The second [3,1]G° level of four electrons on a many-valley donor of charge 4, by projecting the repulsion

In an isotropic effective-mass model, four electrons with spin and valley labels are bound to a fixed charge Z = 4. In the continuum and in effective hartree, H = Σᵢ(pᵢ²/2 − 4/rᵢ) + Σᵢ<ⱼ 1/rᵢⱼ. The sector [3,1]G° has an orbital function of Young symmetry [3,1] (three electrons can share an orbital, but not four), L = 4 and odd parity, with multiplets at E₁ ≤ E₂ ≤ …. Enclose E₂.

Bounds and ranges are rounded outwards (lower ends down, upper ends up), with levels without repulsion and the blocks' levels rounded down. The shares kept and each step's gap come from the printed numbers.

Without repulsion the orbitals lie at −8/n², and [3,1]G° begins with 1s²2p5g (two levels) at −18.32; 1s²2p6g (two levels) at −18.223. So E₂ ≥ −18.32. As Z → ∞ the second level becomes 1s²2p5g. The hydrogenic Slater integrals of 1s²2p5g, in units of Z, are F⁰ = 5/8 for 1s²; F⁰ = 59/243, G¹ = 112/2187 for 1s2p; F⁰ = 0.04000, G⁴ = 325/3265173504 for 1s5g; F⁰ = 0.03999, F² = 0.002634, G³ = 1.267×10⁻⁴, G⁵ = 8.897×10⁻⁵ for 2p5g.

For a projector P on pair functions, Cauchy–Schwarz gives 1/r₁₂ ≥ P(P r₁₂ P)⁻¹P (Bazley). With a single function this replaces ⟨1/r₁₂⟩ by 1/⟨r₁₂⟩. At Z = 4 the six pairs of 1s²2p5g [3,1]G° are:
pair | number | ⟨1/r₁₂⟩ | ⟨r₁₂⟩ | share kept
1s² [2]S | 1 | F⁰ = 2.500 | 0.5469 | 73%
1s2p [1,1]P° | 0.000000006 | F⁰ − G¹/3 = 0.9029 | 1.345 | 82%
1s2p [2]P° | 2.0000 | F⁰ + G¹/3 = 1.039 | 1.277 | 75%
1s5g [1,1]G | 1.3333 | F⁰ − G⁴/9 = 0.1600 | 6.885 | 91%
1s5g [2]G | 0.6667 | F⁰ + G⁴/9 = 0.1600 | 6.885 | 91%
2p5g [1,1]G° | 0.6667 | F⁰ − F²/5 + G³/21 − G⁵/33 = 0.1579 | 6.994 | 91%
2p5g [2]G° | 0.3333 | F⁰ − F²/5 − G³/21 + G⁵/33 = 0.1578 | 6.994 | 91%
Summed over pairs, that keeps 3.83 of a repulsion of 5.06.

Let P cover all pairs from 1s, 2p, 5g, so that an electron outside this set feels no repulsion. Lower all omitted orbitals of each l to the first of them, written for instance ≥3d (Fox). This comparison Hamiltonian splits into blocks. The inner block, with all four in the set, has 22 states, starting at −14.545 and −14.486. The others have infinitely degenerate levels. Here are the lowest few, one for each symmetry of the core, which is named by its largest component:
1s² [2]S + ≥3d, ≥4f: −14.165 − 8/9 − 8/16 ≥ −15.554
1s²5g [2,1]G + ≥3p: −14.195 − 8/9 ≥ −15.084
1s²5g [3]G + ≥3p: −14.195 − 8/9 ≥ −15.084
1s²2p [2,1]P° + ≥6g: −14.659 − 8/36 ≥ −14.882
The first undercuts −14.486, so E₂ ≥ −15.554.

Next we add hydrogenic shells or compact orbitals r^(l+j) exp(−8r), j = 0, 1, …, whose one-electron levels are also replaced by lower bounds. Compact (1,1) means one s and one p in all. At each step E₂ lies above the lesser of the two block columns, and below full CI in the same orbitals, all verified in interval arithmetic. Gaps are relative to 4.149, the best CI energy's rise above −18.32, and times leave out the integrals and the other moves.
step | added | states | inner block's second level | lowest other block | CI | gap | seconds | other moves tried, and their gaps
1 | 1s, 2p, 5g | 22 | −14.486 | [2]S + ≥3d, ≥4f at −15.554 | −13.265 | 55% | 0.5 | –
2 | 3p–4p, 3d–4d, 4f, 6g–7g | 7029 | −14.696 | [2,1]P° + ≥8g at −14.841 | −13.993 | 20% | 7.4 | compact (1,1): 45%
3 | compact (1,1) | 10049 | −14.389 | [2,1]P° + ≥8g at −14.534 | −14.057 | 11% | 5.0 | 5d, 8g–9g: 19%
4 | compact (2,2,1) | 19434 | −14.263 | [2,1]P° + ≥8g at −14.409 | −14.122 | 6.9% | 7.0 | 5d, 8g–9g: 9.8%
5 | 8g–9g | 42360 | −14.291 | [2]S + ≥5d, ≥5f at −14.379 | −14.147 | 5.6% | 19 | –
6 | compact (3,3,2,1) | 91964 | −14.247 | [2]S + ≥5d, ≥5f at −14.343 | −14.171 | 4.1% | 46 | –
Step 2 moves the limiting block's ≥3d to ≥5d and ≥4f to ≥5f, worth 8(1/9 − 1/25 + 1/16 − 1/25) = 0.749, and the bound, now set by [2,1]P° + ≥8g, gains 0.713. Step 5 moves the limiting block's ≥8g to ≥10g, worth 8(1/64 − 1/100) = 0.0450, and the bound, now set by [2]S + ≥5d, ≥5f, gains 0.030. The block [2]S + ≥5d, ≥5f still limits the last step. Further shells weren't added, within the limits set on the ladder. Thus −14.343 ≤ E₂ ≤ −14.171, from step 6.

These diagnostics are uncertified, and use unrounded values. The last CI state's repulsion of 3.39 comes mainly from the pair symmetries below. The fourth column is the share that the projection misses in each step's own CI state, or a dash if that has no such pairs. The last is how far the second inner level, whichever state that then is, falls if this symmetry's repulsion is dropped.
symmetry | pairs | repulsion | missed at steps 1–6 | fall
[2]S | 1.00 | 2.21 | 27%, 26%, 6.3%, 2.8%, 2.8%, 1.9% | 2.29
[1,1]P° | 1.50 | 0.763 | –, –, –, –, 1.3%, 0.77% | 0.995
[2]P° | 0.50 | 0.268 | 25%, 2.9%, 2.2%, 1.5%, 1.8%, 1.0% | 1.46
[2]G | 1.83 | 0.0932 | 9.2%, 0.75%, 0.75%, 0.75%, 0.56%, 0.56% | 0.118
[2]G° | 0.67 | 0.0338 | 9.4%, 1.5%, 1.5%, 1.5%, 1.1%, 1.1% | 0.0414
[1,1]G° | 0.33 | 0.0169 | 9.4%, 1.5%, 1.5%, 1.5%, 1.1%, 1.0% | 0.0326
In all 0.052 is missed, 81% of it in [2]S pairs, against a last gap of 0.172 that includes a drop of 0.096 to the block [2]S + ≥5d, ≥5f. Traces aside, the CI state (in brackets, the inner block's) has 1.998 (1.998) s, 1.002 (1.002) p and 1.000 (1.000) g electrons, and in unscreened orbitals it includes 20% (27%) 1s²2p9g, 17% (17%) 1s²2p6g, 13% (14%) 1s²3p9g and 11% (8.5%) 1s²2p8g.

A core with L = 0 and even parity can't couple with a free electron to G°. Separate bounds on the levels of three electrons put the start of the [3,1]G° continuum in [−14.19, −14.17]. The bounds don't show that E₂ lies below the edge, but only that it's bound by at most 0.18. Step 6's other eigenvalues put E₁ in [−14.343, −14.185]. With the inner block's next level in place of its second, the best step gives only E₃ ≥ −14.343, which proves no gap above E₂.

Beyond first order, Δ = E₂ + (229/200)Z² − 1.26421Z lies in [−1.080, −0.907]. Projection and CI at other charges give:
Z = 6 (1s, 2p, 3d, 5g–9g + 14 compact): E₂ in [−34.785, −34.426], Δ in [−1.151, −0.791]
Z = 10 (1s, 2p–3p, 5g–8g + 14 compact): E₂ in [−102.995, −102.746], Δ in [−1.138, −0.888]